The anatomy of a DQG certificate for ZrCH₂⁺, (7e, 9o)

The model geometry is planar C2v, with these bond lengths in Å: Zr–C 1.92; each C–H 1.11. Angle: H1–C–H2 114°. H is the Coulomb Hamiltonian of 7 electrons in the 9 natural orbitals of a ²A₁ CASSCF/def2-SVP (core potential on Zr) solution, with 6 inner orbitals (4 a₁, 1 b₁, 1 b₂) kept full. This finite model is defined by its integrals in double precision, and its lower bounds say nothing about the continuum.

Orbitals (C2v labels; main atomic weights; outer means beyond the valence shells):
1 (b₂): σ(C–H); C 2p 56%, H 1s 40%
2 (a₁): σ(Zr–C); C 2p 43%, Zr 4d 32%
3 (b₁): π(Zr–C); Zr 4d 50%, C 2p 49%
4 (a₁): on Zr; Zr 4d 77%, Zr 5s 21%
5 (b₁): π*(Zr–C); C 2p 50%, Zr 4d 48%
6 (a₁): σ*(Zr–C); Zr 4d 37%, C 2p 20%, Zr 5s 18%, non-valence 12%
7 (b₂): σ*(C–H); H 1s 52%, C 2p 39%
8 (a₁): partly outer
9 (a₂): outer C d

The determinant Φ with occupations |222100000⟩ and unpaired spins up lies at −85.1660 hartree. E is H's lowest doublet eigenvalue, in millihartree (mEh) from there, and −E will be called the correlation energy. Which spin and symmetry blocks of the D, Q and G conditions carry the lower bound, and which squares hold its slack?

Energy bounds are rounded outwards (lower ones down, upper ones up). The gaps and percentages that follow come from the printed numbers, except the channels' shares in Φ and Ψ, which are rounded to add up to 100%.

⟨H⟩ is linear in the one- and two-electron density matrices (the moments), so its minimum under conditions that every state obeys is a lower bound, here certified in interval arithmetic. The minimizing moments are called the optimum. With annihilators a, occupations n = a†a and their total N, ⟨B†B⟩ ≥ 0 for any linear combination B of monomials aa (D), a†a† (Q) or a†a (G). For aaa (T1) or a†aa (T2), the three-electron terms cancel in ⟨B†B + BB†⟩ ≥ 0. T2′ is ⟨B†B + CC†⟩ ≥ 0, where C is of type a†aa and B adds single annihilators to it. The moments are averaged over the doublet (Φ's and Ψ's below, too), and obey the sum rules ⟨S²⟩ = 3/4 and ⟨X(N − 7)⟩ = 0 for X = 1 or a†a. So the 7 electrons form 15/2 singlet and 27/2 triplet pairs, and the 11 holes 35/2 and 75/2. The singlet operators are P(p,q) = (a_p↑a_q↓ + a_q↑a_p↓)/√2, P(p,p) = a_p↑a_p↓ and C(p,q) = (a†_p↑a_q↑ + a†_p↓a_q↓)/√2, and the triplets are represented by R(p,q) = a_p↑a_q↑ and M(p,q) = a†_p↑a_q↓. Each condition thus splits into a singlet and a triplet channel, which are matrices with a row for each operator.

Full CI (1,536 ²A₁ functions) gives a state Ψ with the leading weights |222100000⟩ 0.922, |220120000⟩ 0.032, |211111000⟩ 0.018, |202102000⟩ 0.0079, |022100200⟩ 0.0033, |112101100⟩ 0.0031 and occupations 1.982, 1.954, 1.906, 1.000, 0.093, 0.042, 0.015, 0.006, 0.003. Ψ proves E ≤ −98.677 and is numerically exact, so a lower bound's gap to that is its own slack. DQG gives E ≥ −110.13 in 0.4 s, a gap of 11.453 mEh, or 12% of the correlation energy.

The multipliers found write H − L = Σ w B†B, with L the bound and w ≥ 0 in mEh, up to the sum rules and the spin average. So in Φ the squares add up to −L = 110.13 mEh. These are the largest, with the leading terms of each normalized B (all such details are uncertified).
block | terms of B that annihilate Φ | its other terms | w | ⟨B†B⟩ in Φ | product
G singlet A₁ | 0.61 C(2,6) − 0.43 C(1,7) − 0.42 C(3,5) + … | −0.31 C(4,4) − 0.18 C(5,3) + 0.17 C(1,1) + 0.14 C(6,2) − 0.07 C(7,1) + … | 1110 | 0.058 | 64.4
G singlet B₂ | 0.74 C(1,8) + 0.57 C(3,9) − 0.26 C(2,7) + … | 0.06 C(8,1) − 0.05 C(7,2) + 0.04 C(9,3) + … | 1149 | 0.0071 | 8.16
G triplet A₁ | 0.64 M(2,6) − 0.55 M(1,7) − 0.33 M(3,5) + … | 0.09 M(5,3) − 0.08 M(6,2) + 0.06 M(7,1) + 0.06 M(4,4) + … | 354 | 0.021 | 7.43
G singlet B₁ | 0.87 C(1,9) − 0.43 C(3,8) + … | −0.04 C(8,3) + 0.04 C(9,1) − 0.03 C(5,2) + 0.01 C(6,3) | 1029 | 0.0038 | 3.91
That is 76% of the sum.

In Ψ they add up to the gap, and the bound would be exact if every B annihilated Ψ. These are the largest there.
block | terms of B that annihilate Φ | its other terms | w | ⟨B†B⟩ in Ψ | product
G singlet A₁ | 0.61 C(2,6) − 0.43 C(1,7) − 0.42 C(3,5) + … | −0.31 C(4,4) − 0.18 C(5,3) + 0.17 C(1,1) + 0.14 C(6,2) − 0.07 C(7,1) + … | 1110 | 0.0011 | 1.22
G singlet A₁ | 0.84 C(1,7) − 0.24 C(3,5) + 0.21 C(7,7) + … | 0.24 C(1,1) − 0.13 C(4,4) − 0.11 C(2,2) − 0.06 C(3,3) + 0.05 C(7,1) + … | 622 | 0.0010 | 0.622
G triplet A₁ | 0.64 M(2,6) − 0.55 M(1,7) − 0.33 M(3,5) + … | 0.09 M(5,3) − 0.08 M(6,2) + 0.06 M(7,1) + 0.06 M(4,4) + … | 354 | 0.0015 | 0.531
G singlet B₂ | 0.56 C(1,2) + 0.51 C(6,7) − 0.36 C(2,1) + … | none above 0.01 | 205 | 0.0022 | 0.451
That is 25% of the sum.

Each channel's share of those two sums, over all its squares before rounding, and the bound without it:
channel | rows | in Φ | in Ψ | E ≥ without it | factor on the gap
D singlet | 45 | 7% | 11% | −117.63 | ×1.65
D triplet | 36 | < 1% | 14% | −115.20 | ×1.44
Q singlet | 45 | 5% | 3% | −113.12 | ×1.26
Q triplet | 36 | < 1% | < 1% | −110.13 | ×1.00
G singlet | 81 | 76% | 52% | −699 | ×52.4
G triplet | 81 | 12% | 20% | −122.7 | ×2.10

Without the G singlet, the optimum violates G, for example on orbitals 2 [σ(Zr–C)], 3 [π(Zr–C)], 5 [π*(Zr–C)] and 6 [σ*(Zr–C)]. Take B₁ = a†₅↑a₃↑, B₂ = a†₃↓a₅↓ and B₃ = a†₂↑a₆↑.
rounded mean of | Ψ | optimum
B₁†B₁ = n₃↑(1−n₅↑) = n₃↑ − n₃↑n₅↑ | 0.951 | 0.791
B₂†B₂ = (1−n₃↓)n₅↓ = n₅↓ − n₃↓n₅↓ | 0.044 | 0.209
B₃†B₃ = (1−n₂↑)n₆↑ = n₆↑ − n₂↑n₆↑ | 0.019 | 0.199
B₁†B₂ = a†₃↑a₅↑a†₃↓a₅↓ = a†₃↑a†₃↓a₅↓a₅↑ | −0.178 | −0.396
B₁†B₃ = a†₃↑a₅↑a†₂↑a₆↑ = −a†₂↑a†₃↑a₆↑a₅↑ | 0.049 | 0.397
B₂†B₃ = a†₅↓a₃↓a†₂↑a₆↑ = −a†₂↑a†₅↓a₆↑a₃↓ | −0.014 | 0.007
For B = B₁ + B₂ − B₃, the last column gives ⟨B†B⟩ = 0.791 + 0.209 + 0.199 − 2×0.396 − 2×0.397 − 2×0.007 = −0.401, against 0.588 in Ψ.

Without the G triplet, the optimum violates G, for example on orbitals 2 [σ(Zr–C)] and 6 [σ*(Zr–C)]. Take B₁ = a†₆↑a₆↓ and B₂ = a†₂↑a₂↓.
rounded mean of | Ψ | optimum
B₁†B₁ = (1−n₆↑)n₆↓ = n₆↓ − n₆↑n₆↓ | 0.011 | 0.005
B₂†B₂ = (1−n₂↑)n₂↓ = n₂↓ − n₂↑n₂↓ | 0.012 | 0.003
B₁†B₂ = a†₆↓a₆↑a†₂↑a₂↓ = a†₂↑a†₆↓a₆↑a₂↓ | −0.009 | −0.015
In the last column the cross term's size exceeds the Cauchy–Schwarz limit √(0.005×0.003) = 0.004. For B = B₁ + B₂, ⟨B†B⟩ = 0.005 + 0.003 − 2×0.015 = −0.022, against 0.005 in Ψ.

Without the D singlet, the optimum violates D, for example on orbitals 4 [on Zr] and 6 [σ*(Zr–C)]. Take B₁ = a₆↓a₆↑ and B₂ = a₄↓a₄↑.
rounded mean of | Ψ | optimum
B₁†B₁ = n₆↑n₆↓ | 0.010 | 0.007
B₂†B₂ = n₄↑n₄↓ | 0.000 | −0.004
B₁†B₂ = a†₆↑a†₆↓a₄↓a₄↑ | 0.000 | −0.071
The last column's −0.004 for B₂ is already impossible, and the cross term makes it worse. For B = B₁ + B₂, ⟨B†B⟩ = 0.007 − 0.004 − 2×0.071 = −0.139, against 0.010 in Ψ.

Without the D triplet, the optimum violates D, for example on orbitals 2 [σ(Zr–C)] and 6 [σ*(Zr–C)]. For B = a₆↑a₂↑, B†B = n₂↑n₆↑ has the mean 0.0015 in Ψ, but −0.0016 in that optimum.

Without the Q singlet, the optimum violates Q, for example on orbitals 2 [σ(Zr–C)] and 4 [on Zr]. Take B₁ = a†₂↑a†₂↓ and B₂ = a†₄↑a†₄↓.
rounded mean of | Ψ | optimum
B₁†B₁ = (1−n₂↑)(1−n₂↓) = 1 − n₂↑ − n₂↓ + n₂↑n₂↓ | 0.011 | 0.011
B₂†B₂ = (1−n₄↑)(1−n₄↓) = 1 − n₄↑ − n₄↓ + n₄↑n₄↓ | 0.000 | −0.006
B₁†B₂ = a₂↓a₂↑a†₄↑a†₄↓ = a†₄↑a†₄↓a₂↓a₂↑ | 0.000 | −0.065
The last column's −0.006 for B₂ is already impossible, and the cross term makes it worse. For B = B₁ + B₂, ⟨B†B⟩ = 0.011 − 0.006 − 2×0.065 = −0.125, against 0.011 in Ψ.

Dropping a single symmetry block of G gives these lower bounds, and factors on the gap.
symmetry | rows | singlet | triplet
A₁ | 25 | −668 (×49.7) | −120.0 (×1.86)
A₂ | 16 | −110.92 (×1.07) | −110.13 (×1.00)
B₁ | 20 | −125.5 (×2.34) | −111.05 (×1.08)
B₂ | 20 | −136.8 (×3.33) | −110.56 (×1.04)

Adding three-index channels to DQG, one at a time:
added | rows | E ≥ | gap closed | seconds
T1 doublet | 240 | −106.33 | 33% | 0.7
T1 quartet | 84 | −109.72 | 3.6% | 0.4
T2′ doublet | 738 | −99.395 | 94% | 4.7
T2′ quartet | 324 | −104.90 | 46% | 1.2
all four | 1386 | −99.393 | 94% | 6.5